Classical spins with Dzyaloshinskii–Moriya and off-diagonal terms on the Lieb lattice, with J₁, D₁ and Γ₂

The infinite Lieb lattice consists of the integer points (x, y) with no odd coordinate (type A) or one (type B), with metric R² = x² + y². Each site has a classical unit vector S in three dimensions, and each pair of class 1 has the energy J₁ S·S′ + D₁ n·(S×S′) and each pair of class 2 has the energy −Γ₂ n_αn_β(S_αS′_β + S_βS′_α). For the separation (x, y) from S to S′, n is the shortest integer vector along (x, y, 0), and α, β are the axes on which n is not zero.

class | R² | example | pairs per site
1 | 1 | (0,0) to (1,0), A–B | 4/3
2 | 2 | (1,0) to (0,1), B–B | 4/3

Bound the ground-state energy per site, E₀, for (J₁, D₁, Γ₂) = (−2, 5, −1), (−4, −5, 2), (6, 4, −3) and (4, 2, 3).

Decimal bounds are rounded outwards (lower ones down, upper ones up). Gaps come from the printed bounds.

The Luttinger–Tisza method relaxes |S| = 1 on every site to ⟨|S|²⟩ = 1 on average. The energy is then a quadratic form in Fourier modes, so E₀ ≥ min λ(k), where λ is the lowest eigenvalue of Λ = ½ Σ M e^(ik·r), summed over the separations r from one sublattice to another, with M the matrix of a bond S·MS′. Here k·r = ux + vy, and the sublattices are those of (0,0), (0,1) and (1,0). The nonzero upper entries are
Λ(1x,2x) = Λ(1y,2y) = Λ(1z,2z) = J₁ cos v
Λ(1x,2z) = −D₁ i sin v
Λ(1x,3x) = Λ(1y,3y) = Λ(1z,3z) = J₁ cos u
Λ(1y,3z) = D₁ i sin u
Λ(1z,2x) = D₁ i sin v
Λ(1z,3y) = −D₁ i sin u
Λ(2x,3y) = Λ(2y,3x) = 2Γ₂ sin u sin v

Symmetric points of the zone, with some exact eigenvalues, are:
k₁ = (0°, 0°): 0 (×3), and six more
k₂ = (90°, 0°): −J₁, 0, J₁, and six more
k₃ = (90°, 90°): −2Γ₂, −D₁ (×2), D₁ (×2), 2Γ₂ (×2), and two more

For (−2, 5, −1), the largest singular value of M is √29 in class 1 and 1 in class 2, so term by term E₀ ≥ −(4/3)·√29 − (4/3)·1 ≥ −8.52.
In floating point, λ = −2.8284, −5.3852, −6.1414 at the symmetric points. The least found is −6.2755, at k = (67.9°, 67.9°). A grid of N steps along each reciprocal period misses at most B(2π/N)²/8, where B sums bounds on Λ's second derivatives in those phases. With B = 9/2, the grids N = 8, 64, 8192 (refined only where needed, in interval arithmetic) have the least λ = −6.2754, −6.2754, −6.2755, and so prove E₀ ≥ −6.63, −6.2809, −6.2756, in 0.3 s. The eigenvector there would need |S|² in about the ratio 1 : 0.42 : 0.42 on the sublattices.
Lyons and Kaplan fix ⟨|S|²⟩ on each type of site, so a shift of Λ’s diagonal that sums to zero costs unit spins nothing. Adding 64/17 on A and −32/17 on B lifts the least λ to −5.6909, at k = (63.1°, 63.1°). With B = 9/2, the grid N = 8192 has the least λ = −5.69087, and so proves E₀ ≥ −5.6909, in 0.2 s. The eigenvector there is elliptical, with axis ratio 0.65 on the first sublattice.
Noncoplanar spins, optimized in the 9-site cell with periods (2,2), (−2,4) (directions not listed), have energies per site, coupling by coupling, of (−1.19117, −4.98122, 0.52925) and E ≤ −5.6431. So −5.6909 ≤ E₀ ≤ −5.6431. Relative to the size of the upper bound, the gaps were 51% (terms), 11% (Luttinger–Tisza) and 0.85% (Lyons–Kaplan).

For (−4, −5, 2), the largest singular value of M is √41 in class 1 and 2 in class 2, so term by term E₀ ≥ −(4/3)·√41 − (4/3)·2 ≥ −11.21.
Here λ = −5.6569, −6.4031, −9.3485 at the symmetric points. The least found is −9.3485, at k₃. With B = 13/2, the grids N = 8, 64, 8192 each have the least λ = −9.34847, and so prove E₀ ≥ −9.85, −9.3564, −9.3485, in 0.1 s. The eigenvector at (90°, 90°) would need |S|² = (1.092, 0.954, 0.954) on the sublattices.
Adding 2/3 on A and −1/3 on B lifts the least λ to −28/3, at k₃. With B = 13/2, the grid N = 8192 has the least λ = −28/3, and so proves E₀ ≥ −9.3334, in 0.1 s.
Noncoplanar spins with periods (2,2), (2,−2), pointing along [0,0,1] at (0,0); [0,−1,0] at (1,0); [1,0,0] at (0,1); [0,0,−1] at (2,0); [0,1,0] at (3,0); [−1,0,0] at (2,1), have energies (0, −20/3, −8/3) and E = −28/3. So −9.3334 ≤ E₀ ≤ −28/3. The gaps were 20% (terms), 0.16% (Luttinger–Tisza) and 0.00071% (Lyons–Kaplan, all from the grid and rounding).

For (6, 4, −3), the largest singular value of M is √52 in class 1 and 3 in class 2, so term by term E₀ ≥ −(4/3)·√52 − (4/3)·3 ≥ −13.62.
Here λ = −8.4853, −7.2111, −6 at the symmetric points. The least found is −9.3808, at k = (33.7°, 0°). With B = 8, the grids N = 8, 64, 8192 have the least λ = −9.2759, −9.3808, −9.3808, and so prove E₀ ≥ −9.90, −9.3905, −9.3809, in 0.2 s. The eigenvector there would need |S|² = (3/2, 0.61, 0.89) on the sublattices.
Adding 84/19 on A and −42/19 on B lifts the least λ to −8.8443, at k = (33.7°, 0°). With B = 8, the grid N = 8192 has the least λ = −8.8443, and so proves E₀ ≥ −8.8444, in 0.2 s. The eigenvector there would need |S|² = (1.00, 0.82, 1.18) on the sublattices.
Coplanar spins at azimuth k·r + φ on the site at r (one φ for each sublattice), with k = (33.7°, 0°), φ = (0°, 180°, 180°), all at polar angle 90° (as whenever none is given), turning right-handedly about (1,0,0) and averaged over a common phase, have energies (−7.3278, −1.4796, 0) and E ≤ −8.8074. So −8.8444 ≤ E₀ ≤ −8.8074. The gaps were 55% (terms), 6.5% (Luttinger–Tisza) and 0.42% (Lyons–Kaplan).

For (4, 2, 3), the largest singular value of M is √20 in class 1 and 3 in class 2, so term by term E₀ ≥ −(4/3)·√20 − (4/3)·3 ≥ −9.97.
Here λ = −5.6569, −4.4721, −7.1231 at the symmetric points. The least found is −7.1231, at k₃. With B = 6, the grids N = 8, 64, 8192 each have the least λ = −7.1231, and so prove E₀ ≥ −7.59, −7.1304, −7.1232. The eigenvector at (90°, 90°) would need |S|² = (0.4086, 1.2957, 1.2957) on the sublattices.
Adding −14/11 on A and 7/11 on B lifts the least λ to −6.8087, at k₃. With B = 6, the grid N = 8192 has the least λ = −6.8087, and so proves E₀ ≥ −6.8088, in 0.2 s. The eigenvector at (90°, 90°) would need |S|² = (0.62, 1.19, 1.19) on the sublattices.
Noncoplanar spins with periods (2,2), (2,−2), pointing along [0,0,−1] at (0,0); [0,−1,0] at (1,0); [1,0,0] at (0,1); [0,0,1] at (2,0); [0,1,0] at (3,0); [−1,0,0] at (2,1), have energies (0, −8/3, −4) and E = −20/3. So −6.8088 ≤ E₀ ≤ −20/3. The gaps were 50% (terms), 6.8% (Luttinger–Tisza) and 2.1% (Lyons–Kaplan).